Thermal correlation of the spin-½ XY ferromagnet on the chain of linked triangles at T = 8

The infinite chain of linked triangles has sites A, B and C in each cell (x). The bonds are A–B, A–C, A–C(−1), B–C and their translates, where a bare letter means cell 0. Each site has Pauli matrices X, Y, Z, and H is the sum of −XᵢXⱼ − YᵢYⱼ over bonds. Bound ⟨X₁X₂⟩, where spin 1 is on A and spin 2 is on B, in any equilibrium state at temperature T = 8 that has all of H's symmetries.

Bounds are rounded outwards (lower ones down, upper ones up), unless marked "about". Gaps come from the printed numbers.

In equilibrium no local operator a can lower the free energy, which gives the energy–entropy balance ⟨a†[H,a]⟩/T ≥ ⟨a†a⟩ ln(⟨a†a⟩/⟨aa†⟩). The right side is convex, and so at least its tangent (1 + t)⟨a†a⟩ − c⟨aa†⟩ whenever c ≥ eᵗ.

Number the nearby sites 3 = C, 4 = C(−1). Then [H, X₁] = 2iZ₁Y₂ + 2iZ₁Y₃ + 2iZ₁Y₄ and [H, Z₁] = 2iY₁X₂ − 2iX₁Y₂ + 2iY₁X₃ − 2iX₁Y₃ + 2iY₁X₄ − 2iX₁Y₄, and so on. Symmetry, with complex conjugation, reduces the averages needed below to m₁ = ⟨X₁X₂⟩, m₂ = ⟨Z₁Z₂⟩, m₃ = ⟨X₁X₃⟩, m₄ = ⟨X₁X₄⟩ and m₅ = ⟨X₂X₄⟩. Each inequality is scaled to whole numbers.

For a lower bound:
a = Z₂ has ⟨a†a⟩ = 1, ⟨aa†⟩ = 1 and ⟨a†[H,a]⟩ = 8m₁, and with t = 0, c = 1 gives m₁ ≥ 0.
So m₁ ≥ 0.

For an upper bound:
a = X₂ + X₁ + iY₁Z₂ + iZ₁Y₂ has ⟨a†a⟩ = 4 + 8m₁ − 4m₂, ⟨aa†⟩ = 4 + 4m₂ and ⟨a†[H,a]⟩ = 8 + 32m₁ − 8m₂ + 16m₃ + 8m₄ + 8m₅, and with t = 1, c = 11/4 gives 4 − 12m₁ + 18m₂ + 2m₃ + m₄ + m₅ ≥ 0.
a = Z₂ + iX₁Y₂ − iY₁X₂ − Z₁ has ⟨a†a⟩ = 4 + 8m₁ − 4m₂, ⟨aa†⟩ = 4 − 8m₁ − 4m₂ and ⟨a†[H,a]⟩ = 16 + 48m₁ − 16m₂ + 16m₃ + 8m₄ + 8m₅, and with t = 1, c = 11/4 gives 5 − 32m₁ − 5m₂ + 2m₃ + m₄ + m₅ ≥ 0.
The positive operator (1 − X₂X₄)(1 − X₁X₄) gives 1 + m₁ − m₄ − m₅ ≥ 0.
Added with weights 1, 4, 5, these make 29 − 135m₁ − 2m₂ + 10m₃ ≥ 0. As no m exceeds 1 in size, m₁ ≤ 41/135, about 0.304.

Imposing this for every a on k connected sites, at 12 equally spaced t up to ±0.6875, with stationarity and positive density matrices on k + 1 sites, is a semidefinite program. Gaps are relative to a 14-site cluster's uncertified 0.14.
k | shapes of k sites | unknown averages | m₁ ≥ | m₁ ≤ | gap | time
1 | 2 | 6 | −0.002 | 1.000 | 716% | 0.1 s
2 | 3 | 10 | 0.105 | 0.178 | 52% | 0.2 s
3 | 3 | 67 | 0.119 | 0.155 | 26% | 2 s

At k = 3, the range is [−0.693, 0.693] without the balance inequalities, [0.119, 0.263] with only the negative t, [0.097, 0.155] with only the positive t, and [0.119, 0.158] with four t up to ±0.5625. Leaving out stationarity gives [0.119, 0.156]. At other temperatures, with the t spaced to suit, it is [0.031, 0.034] at T = 32, [0.062, 0.071] at T = 16, [0.212, 0.344] at T = 4 and [0.313, 0.590] at T = 2.